The fourth light-hole miniband of a GaAs/AlGaAs superlattice with eight layers in 44.5 nm

At zero in-plane momentum, a light hole's envelope u(z) has H = −(d/dz) p (d/dz) + V, with p = (38.1/m) meV nm² for a relative mass m. These model layers repeat without end:

layer | material | d (nm) | V (meV) | m
1 | Al0.2Ga0.8As | 2 | 100 | 0.11
2 | GaAs | 10 | 0 | 0.09
3 | Al0.2Ga0.8As | 2 | 100 | 0.11
4 | GaAs | 7 | 0 | 0.09
5 | Al0.2Ga0.8As | 2 | 100 | 0.11
6 | GaAs | 8 | 0 | 0.09
7 | Al0.2Ga0.8As | 3.5 | 100 | 0.11
8 | GaAs | 10 | 0 | 0.09

Enclose miniband 4 for all Bloch vectors, in meV.

All bounds are rounded outwards (lower ones down, upper ones up). Widths, gaps and percentages come from the printed bounds.

A free (Neumann) cut lets u jump, so it can only lower the levels. A hard (Dirichlet) one forces u = 0, and can only raise them. Neither leaves any dependence on the Bloch vector. Cutting all eight interfaces leaves boxes with levels V + p(jπ/d)², from j = 0 if free and j = 1 if hard. Here p ≈ 346.4, 423.3, 346.4, 423.3, 346.4, 423.3, 346.4, 423.3 and pπ²/d² ≈ 855, 41.8, 855, 85.3, 855, 65.3, 279, 41.8. Rounded outwards, the free levels start 0, 0, 0, 0, 41 and the hard ones 42, 42, 66, 86, 168.

Cutting through the middles of layers 1, 3, 5 and 7 leaves four wells.

between layers | lowest free levels ≥ | lowest hard levels ≤
1 and 3 | 12.1, 56.8 | 28.0, 112.3
3 and 5 | 17.8, 90.5 | 49.2, 198.3
5 and 7 | 17.9, 78.5 | 36.0, 144.7
7 and 1 | 13.8, 59.7 | 25.6, 102.7

Sorted, these put miniband 4 in [17.9, 49.2] and miniband 5 above 56.8, which proves a gap between them.

Each level is certified by a count. A layer's solution with end values u and w gives ⟨H − E⟩ = a(u² + w²) − 2buw, where q = √(|E − V|/p), a = pq cot qd and b = pq/sin qd (hyperbolic if E < V). Adding these forms gives an exact Schur complement, a cyclic matrix in which neighbouring interfaces couple by −b (the last by +b if u is antiperiodic). So the levels below E number Σ ⌊qd/π⌋, over layers with E > V, plus that matrix's negative pivots (Wittrick–Williams).

By Floquet theory the bottom of miniband 4 is the fourth antiperiodic level. At E = 35.1, with p and q unrounded in the later columns:

layer | E − V | q | qd | a | b
1 | −64.9 | 0.4329 | 0.866 | 214.43 | 153.30
2 | 35.1 | 0.2879 | 2.879 | −454.34 | 470.41
3 | −64.9 | 0.4329 | 0.866 | 214.43 | 153.30
4 | 35.1 | 0.2879 | 2.016 | −58.11 | 135.04
5 | −64.9 | 0.4329 | 0.866 | 214.43 | 153.30
6 | 35.1 | 0.2879 | 2.304 | −109.70 | 163.99
7 | −64.9 | 0.4329 | 1.515 | 165.15 | 69.25
8 | 35.1 | 0.2879 | 2.879 | −454.34 | 470.41

From the interface before layer 1, the diagonal is −239.91, −239.91, −239.91, 156.32, 156.32, 104.73, 55.45, −289.19 and the corner entry 470.41. These rounded entries have pivots −240, −142, 1319, 139, 24.7, −848, 87.1, 2.6, of the same signs as the exact ones, so the count is 0 + 3 = 3 and the bottom is above 35.1.

The top of miniband 4 is the fourth periodic level. At E = 36.8:

layer | E − V | q | qd | a | b
1 | −63.2 | 0.4272 | 0.854 | 213.40 | 153.78
2 | 36.8 | 0.2948 | 2.948 | −637.92 | 650.01
3 | −63.2 | 0.4272 | 0.854 | 213.40 | 153.78
4 | 36.8 | 0.2948 | 2.064 | −67.07 | 141.69
5 | −63.2 | 0.4272 | 0.854 | 213.40 | 153.78
6 | 36.8 | 0.2948 | 2.359 | −125.44 | 176.96
7 | −63.2 | 0.4272 | 1.495 | 163.62 | 69.87
8 | 36.8 | 0.2948 | 2.948 | −637.92 | 650.01

From the interface before layer 1, the diagonal is −424.52, −424.52, −424.52, 146.33, 146.33, 87.96, 38.18, −474.30 and the corner entry −650.01. These rounded entries have pivots −425, −369, 721, 114, −30.5, 863, 1.9, −623, of the same signs as the exact ones, so the count is 0 + 4 = 4 and the top is below 36.8.

Bisecting on the same count gives the levels for each choice of cut:

cut at | bottom ≥ | top ≤ | excess over the last row's width | time
every interface | 0 | 86 | 5144% | –
every barrier | 17.9 | 49.2 | 1809% | 0.7 s
middle of layer 1 only | 34.69 | 37.13 | 49% | 0.1 s on average
middle of layer 2 only | 25.8 | 62.2 | 2120% | –
middle of layer 3 only | 30.6 | 41.6 | 571% | –
middle of layer 4 only | 33.3 | 63.8 | 1760% | –
middle of layer 5 only | 27.1 | 38.8 | 613% | –
middle of layer 6 only | 27.5 | 64.7 | 2168% | –
middle of layer 7 only | 34.46 | 37.59 | 91% | –
middle of layer 8 only | 25.5 | 63.3 | 2205% | –
no cut | 35.11 | 36.75 | – | 0.1 s

The free cut in layer 5 loses about 8.0 at the bottom. Adding γu² just after it and subtracting γu² just before it changes nothing in the uncut crystal, but makes the bound 33.78 at γ = −260, 35.11 at γ = −510 and 33.86 at γ = −1000 meV nm. These γ are chosen from the uncut crystal's edge state, as about half, once and twice its p(du/dz)/u ≈ −513 there.

With no cut, the bottom is also at most 35.12 and the top at least 36.74, so the width lies in [1.62, 1.64]. Miniband 3 ends in [25.44, 25.45], so the gap below lies in [9.66, 9.68]. Miniband 5 starts in [64.77, 64.78], so the gap above lies in [28.02, 28.04].